Two-electron density-matrix bounds for triplet VF₃, (6e, 7o)

The model geometry, chosen for the triplet, is planar C2v, with these bond lengths in Å: V–F1, V–F3 1.74; V–F2 1.73. Angle: F1–V–F2 122°. H is the Coulomb Hamiltonian of 6 electrons in the 7 natural orbitals of a ³B₁ CASSCF/def2-SVP solution, with 22 inner orbitals (11 a₁, 1 a₂, 4 b₁, 6 b₂) kept full. This finite model is defined by its integrals in double precision, and its lower bounds say nothing about the continuum.

Orbitals (C2v labels; main atomic weights; outer means beyond the valence shells):
1 (b₂): F2 2p
2 (a₁): on F2; F2 2p 84%, V 3d 10%
3 (a₁), 4 (b₁): V 3d
5 (a₁): partly outer F2 p
6 (b₂): outer F2 p
7 (a₂): outer F2 d

The determinant Φ with occupations |2211000⟩ and unpaired spins up lies at −1240.9866 hartree. E is H's lowest triplet eigenvalue, in millihartree (mEh) from there, and −E will be called the correlation energy. How closely does each positivity condition bound E, and what does it forbid?

Energy bounds are rounded outwards (lower ones down, upper ones up). The gaps and percentages that follow come from the printed numbers, and are rounded down where marked ≥.

⟨H⟩ is linear in the one- and two-electron density matrices (the moments), so its minimum under conditions that every state obeys is a lower bound, here certified in interval arithmetic. The minimizing moments are called the optimum. With annihilators a, occupations n = a†a and their total N, ⟨B†B⟩ ≥ 0 for any linear combination B of monomials aa (D), a†a† (Q) or a†a (G). For aaa (T1) or a†aa (T2), the three-electron terms cancel in ⟨B†B + BB†⟩ ≥ 0. With S_z = S = 1, the sum rules are ⟨X(N↑ − 4)⟩ = ⟨X(N↓ − 2)⟩ = ⟨XS₊⟩ = 0 for X = 1 or a†a. They fix 6 ↑↑, 8 ↑↓ and 1 ↓↓ electron pairs, and 3, 15 and 10 hole pairs. The 493 distinct moments fill blocks of these sizes.
operators | A₁ | A₂ | B₁ | B₂
D, Q, ΔS_z = 0 | 15 | 10 | 10 | 14
D, Q, ΔS_z = ±1 | 4 | 5 | 5 | 7
G, ΔS_z = 0 | 30 | 20 | 20 | 28
G, ΔS_z = ±1 | 15 | 10 | 10 | 14
T1, ΔS_z = ±1/2 | 36 | 36 | 36 | 39
T1, ΔS_z = ±3/2 | 6 | 10 | 10 | 9
T2, ΔS_z = ±1/2 | 129 | 115 | 115 | 131
T2, ΔS_z = ±3/2 | 36 | 36 | 36 | 39

H couples Φ by V = 280 mEh to a function with occupations |1111110⟩ that lies Δ = 2658 above it, so those two alone reach about Δ/2 − √(V² + Δ²/4) = −29. Full CI (149 ³B₁ functions) gives a state Ψ with the leading weights |2211000⟩ 0.981, |1111110⟩ 0.0085, |2011200⟩ 0.0051, |0211020⟩ 0.0047, |0211002⟩ 0.00027 and occupations 1.981, 1.981, 1.000, 1.000, 0.019, 0.018, 0.001. Ψ proves E ≤ −55.0090 and is numerically exact, so a lower bound's gap to that is its own slack. Among cheaper upper bounds, CISD (47 functions) gives −54.11, CISDT (109 functions) gives −54.51 and CISDTQ (145 functions) gives −55.0090, with excitations counted by orbital occupations.

In the ladder, Pauli caps each spin orbital at one electron. An eigenvalue is the least value of a condition's mean square over B with coefficients of norm 1, and the last column has those below −10⁻⁵ of the next two conditions, at each optimum.
conditions | E ≥ | gap | gap over −E | seconds | eigenvalues
D | −2878 | 2822.991 | 5132% | 0.1 | Q −2.0, G −6.5
D+Pauli | −2784 | 2728.991 | 4961% | 0.1 | Q −1.0, G −4.0
DQ | −180.9 | 125.891 | 229% | 0.2 | G −0.22, T1 −0.094
DG | −56.895 | 1.886 | 3.4% | 0.3 | Q −0.0050, T1 −0.0050
DQG | −55.849 | 0.840 | 1.5% | 0.3 | T1 −0.00039, T2 −0.00063
DQG+T1 | −55.576 | 0.567 | 1.0% | 0.7 | T2 −0.00026
DQG+T2 | −55.1202 | 0.1112 | 0.20% | 3.8 | –
DQG+T1+T2 | −55.1199 | 0.1109 | 0.20% | 4.5 | –

D alone lets orbital 3 [V 3d] hold 3.00 electrons, and Pauli closes 3.3% of the D gap.

The D+Pauli optimum violates Q, for example on orbitals 3, 4 [V 3d]. For B = a†₃↑a†₄↑, B†B = (1−n₃↑)(1−n₄↑) = 1 − n₃↑ − n₄↑ + n₃↑n₄↑ has the rounded mean 0.000 in Ψ, but −0.999 in that optimum. In all, Q closes 95% of the D+Pauli gap. Imposing this inequality alone gives E ≥ −1974, or 31% of the gain from Q. All of Q on these 2 orbitals gives E ≥ −1587, or 46% of that gain.

The DQ optimum violates G, for example on orbitals 1 [F2 2p], 2 [on F2], 5 [partly outer F2 p] and 6 [outer F2 p]. Take B₁ = a†₆↑a₁↑, B₂ = a†₅↓a₂↓ and B₃ = a†₂↑a₅↑.
rounded mean of | Ψ | DQ
B₁†B₁ = n₁↑(1−n₆↑) = n₁↑ − n₁↑n₆↑ | 0.990 | 0.964
B₂†B₂ = n₂↓(1−n₅↓) = n₂↓ − n₂↓n₅↓ | 0.990 | 0.964
B₃†B₃ = (1−n₂↑)n₅↑ = n₅↑ − n₂↑n₅↑ | 0.009 | 0.035
B₁†B₂ = a†₁↑a₆↑a†₅↓a₂↓ = −a†₁↑a†₅↓a₆↑a₂↓ | 0.005 | 0.000
B₁†B₃ = a†₁↑a₆↑a†₂↑a₅↑ = −a†₁↑a†₂↑a₆↑a₅↑ | −0.040 | −0.184
B₂†B₃ = a†₂↓a₅↓a†₂↑a₅↑ = a†₂↑a†₂↓a₅↓a₅↑ | −0.071 | −0.192
For B = B₁ + B₂ + 4B₃, the last column gives ⟨B†B⟩ = 0.964 + 0.964 + 16×0.035 + 2×0.000 − 8×0.184 − 8×0.192 = −0.520, against 1.246 in Ψ. In all, G closes 99.3% of the DQ gap. Imposing this 3×3 block alone gives E ≥ −165.0, or 13% of the gain from G. All of G on these 4 orbitals gives E ≥ −72.16, or 87% of that gain.

The DG optimum violates Q, for example on orbitals 2 [on F2] and 5 [partly outer F2 p]. Take B₁ = a†₅↑a†₅↓ and B₂ = a†₂↑a†₂↓.
rounded mean of | Ψ | DG
B₁†B₁ = (1−n₅↑)(1−n₅↓) = 1 − n₅↑ − n₅↓ + n₅↑n₅↓ | 0.9860 | 0.9867
B₂†B₂ = (1−n₂↑)(1−n₂↓) = 1 − n₂↑ − n₂↓ + n₂↑n₂↓ | 0.0053 | 0.0051
B₁†B₂ = a₅↓a₅↑a†₂↑a†₂↓ = a†₂↑a†₂↓a₅↓a₅↑ | −0.0713 | −0.0762
In the last column the cross term's size exceeds the Cauchy–Schwarz limit √(0.9867×0.0051) = 0.0709. For B = B₁ + 11B₂, ⟨B†B⟩ = 0.9867 + 121×0.0051 − 22×0.0762 = −0.0726, against 0.0587 in Ψ. In all, Q closes 55% of the DG gap. Imposing this 2×2 block alone gives E ≥ −56.766, or 12% of the gain from Q. All of Q on these 2 orbitals gives E ≥ −56.746, or 14% of that gain.

The DQG optimum violates T1, for example on orbitals 2 [on F2] and 5 [partly outer F2 p]. For B = a₅↑a₂↓a₂↑ (braces are anticommutators), {B†, B} = n₂↑n₂↓n₅↑ + (1−n₂↑)(1−n₂↓)(1−n₅↑) = 1 − n₂↑ − n₂↓ − n₅↑ + n₂↑n₂↓ + n₂↑n₅↑ + n₂↓n₅↑ has the mean 0.00017 in Ψ, but −0.00013 in that optimum. In all, T1 closes 33% of the DQG gap. Imposing this inequality alone gives E ≥ −55.847, or 0.7% of the gain from T1. All of T1 on these 2 orbitals gives E ≥ −55.846, or 1.1% of that gain.

The DQG optimum violates T2, for example on orbitals 1 [F2 2p], 2 [on F2], 5 [partly outer F2 p] and 6 [outer F2 p]. Take B₁ = a†₂↑a₂↓a₁↓ and B₂ = a†₆↑a₅↓a₂↓.
rounded mean of | Ψ | DQG
{B₁†, B₁} = n₁↓(1−n₂↑)n₂↓ + (1−n₁↓)n₂↑(1−n₂↓) = n₂↑ − n₁↓n₂↑ + n₁↓n₂↓ − n₂↑n₂↓ | 0.00315 | 0.00319
{B₂†, B₂} = n₂↓n₅↓(1−n₆↑) + (1−n₂↓)(1−n₅↓)n₆↑ | 0.00016 | −0.00006
{B₁†, B₂} = −[n₂↓ + (1−n₂↓)]a†₁↓a†₆↑a₅↓a₂↑ = −a†₁↓a†₆↑a₅↓a₂↑ | −0.00071 | −0.00069
The last column's −0.00006 for B₂ is already impossible, and the cross term makes it worse. For B = B₁ + 3B₂, ⟨B†B + BB†⟩ = 0.00319 − 9×0.00006 − 6×0.00069 = −0.00149, against 0.00033 in Ψ. In all, T2 closes 87% of the DQG gap. Imposing this 2×2 block alone gives E ≥ −55.842, or 1.0% of the gain from T2. All of T2 on these 4 orbitals gives E ≥ −55.386, or 64% of that gain.

The DQG+T1 optimum violates T2, for example on orbitals 1 [F2 2p], 5 [partly outer F2 p] and 6 [outer F2 p]. Take B₁ = a†₅↓a₆↑a₅↑ and B₂ = a†₁↓a₆↑a₁↑.
rounded mean of | Ψ | DQG+T1
{B₁†, B₁} = n₅↑(1−n₅↓)n₆↑ + (1−n₅↑)n₅↓(1−n₆↑) = n₅↓ − n₅↑n₅↓ + n₅↑n₆↑ − n₅↓n₆↑ | 0.003127 | 0.003200
{B₂†, B₂} = n₁↑(1−n₁↓)n₆↑ + (1−n₁↑)n₁↓(1−n₆↑) | 0.000271 | 0.000235
{B₁†, B₂} = [n₆↑ + (1−n₆↑)]a†₁↓a†₅↑a₅↓a₁↑ = a†₁↓a†₅↑a₅↓a₁↑ | 0.000894 | 0.000937
In the last column the cross term's size exceeds the Cauchy–Schwarz limit √(0.003200×0.000235) = 0.000867. For B = B₁ − 3B₂, ⟨B†B + BB†⟩ = 0.003200 + 9×0.000235 − 6×0.000937 = −0.000307, against 0.000202 in Ψ. In all, T2 closes 80% of the DQG+T1 gap. Imposing this 2×2 block alone gives E ≥ −55.572, or 0.9% of the gain from T2. All of T2 on these 3 orbitals gives E ≥ −55.566, or 2.2% of that gain.

The optima's moments, here and above, are uncertified. In this selection, n with no arrow counts both spins, and S is an orbital's spin.
rounded mean of | Ψ | DQG+T1+T2 | DQG+T1 | DQG | DQ
n₁ | 1.981 | 1.981 | 1.981 | 1.981 | 1.928
n₂ | 1.981 | 1.981 | 1.980 | 1.980 | 1.929
n₃, n₄ | 1.000 | 1.000 | 1.000 | 1.000 | 1.000
n₅ | 0.019 | 0.019 | 0.020 | 0.020 | 0.071
n₆ | 0.018 | 0.019 | 0.019 | 0.019 | 0.070
n₇ | 0.001 | 0.001 | 0.001 | 0.001 | 0.002
a†₅↑a†₅↓a₂↓a₂↑ | −0.071 | −0.071 | −0.072 | −0.073 | −0.192
a†₆↑a†₆↓a₁↓a₁↑ | −0.068 | −0.069 | −0.069 | −0.070 | −0.175
a†₇↑a†₇↓a₁↓a₁↑ | −0.016 | −0.016 | −0.016 | −0.017 | −0.036
S₃·S₄ | 0.250 | 0.250 | 0.250 | 0.250 | 0.249
S₁·S₆ | −0.006 | −0.006 | −0.006 | −0.006 | 0.000

So −55.1199 ≤ E ≤ −55.0090. CISD provably holds at least 54.11/55.849 ≥ 96.8% of the correlation energy by DQG, and 54.11/55.1199 ≥ 98.1% by DQG+T1+T2.